The spin of five strongly repelling electrons on a seven-site cluster with 11 bonds

The seven sites have one orbital each, and the 11 bonds are 1–2–3–4–5–6, 1–4, 1–5, 1–6, 2–4, 2–5 and 3–7. The Hamiltonian is H = −t Σ hᵢⱼ + U Σ nᵢ↑nᵢ↓, where hᵢⱼ = Σσ (c†ᵢσ cⱼσ + h.c.) hops along a bond. Here t = −1, so energies are in units of |t|.

This finite Hubbard model holds five electrons, and E(S) is its lowest energy with total spin S. Which spin does the ground state have at large U, and from which U on can that be proved?

Each U that suffices for the proof is rounded up, as are bounds marked ≤, and any U up to which a trial state wins is rounded down. Ratios and percentages come from the printed numbers.

The one-electron levels are −2.0982, −1 (three times), 0.2026, 1.3135 and 3.5821. The fully polarized state fills the lowest five, for an energy of −4.8956 at any U. Let T be the hopping, P project on states with no doubly occupied site, and Q = 1 − P. At U = ∞ only PTP is left.

S | multiplets in P | in Q | lowest of T | lowest of PTP
1/2 | 105 | 385 | −7.1964 | −4.65220
3/2 | 84 | 140 | −7.1964 | −4.87722
5/2 | 21 | 0 | −4.8956 | −4.89560

The sextet wins at U = ∞, and since that state feels no repulsion, its energy E* ≈ −4.89560 is an upper bound at every U. For another spin, let γ be the height of PTP above E*, and κ the depth of T below E*, so that Q(H − E*)Q ≥ U − κ. With B = QTP, the Schur complement shows that this spin lies above E* once U > κ + ‖B(PTP − E*)⁻¹B†‖, and more crudely once U > κ + ‖B‖²/γ. For S = 3/2 the crude value is about 2.3008 + 16.14/0.01838. Keeping all of QHQ gives the exact U at which the spin passes E*. Each value is rounded up and verified (0.2 s in all), and covers every larger U.

S | κ | γ | ‖B‖² | U that suffices: crude | with the resolvent | with all of QHQ
1/2 | 2.3008 | 0.24340 | 22.09 | 93.1 | 25.4 | 21.1
3/2 | 2.3008 | 0.01838 | 16.14 | 881 | 131 | 127

So the ground state is a sextet for every U ≥ 127. The crude test asks for 6.9 times that, and the resolvent for 1.03 times. Trial states show where full polarization fails. Moving the top electron to the lowest orbital with its spin reversed gains 2.3008, and costs U times the double occupancy Σ⟨nᵢ↑⟩⟨nᵢ↓⟩ = 2×0.707×0.136 + 2×0.656×0.156 + 0.524×0.238 + 0.409×0.124 + 0.340×0.054 ≈ 0.591. A Gutzwiller factor g on the doubly occupied amplitudes trades one for the other.

g | ⟨T⟩ − E* ≤ | double occupancy ≤ | beats E* for U <
1 | −2.3007 | 0.59102 | 3.89
0.7 | −2.1269 | 0.41455 | 5.13
0.5 | −1.6949 | 0.26539 | 6.38
0.3 | −0.8704 | 0.11509 | 7.56
0.2 | −0.3050 | 0.05465 | 5.58
0.1 | 0.3331 | 0.01425 | never

The best state with one reversed spin beats E* up to U = 126. The threshold for full polarization therefore lies between 126 and 127. The table's best Gutzwiller state gets to 6% of the latter. Uncertified values of E(S) − E*, for the spins that depend on U, are:

U | S = 1/2 | S = 3/2
5 | −0.707 | −0.650
10 | −0.270 | −0.282
20 | −0.013 | −0.112
50 | 0.142 | −0.030
100 | 0.193 | −0.005
200 | 0.218 | 0.007
500 | 0.233 | 0.014

Other electron numbers N < 7 go the same way. Near ties at U = ∞ are left undecided.

N | E* | other S | κ | γ | ‖B‖² | U with the resolvent | with all of QHQ
2 | −3.6807 (S = 0) | 1 | −0.5825 | 0.5825 | 0.00 | 0 | 0
3 | −4.2834 (S = 1/2) | 3/2 | −0.1852 | 0.1852 | 0.00 | 0 | 0
4 | −5.0982 (S = 2) | 0 | 1.0982 | 0.4570 | 21.48 | 10.3 | 5.81
4 | the same | 1 | 1.0982 | 0.1602 | 16.33 | 13.9 | 10.3
6 | −3.582 (S = 2 or 3, within 0.01) | – | – | – | – | – | –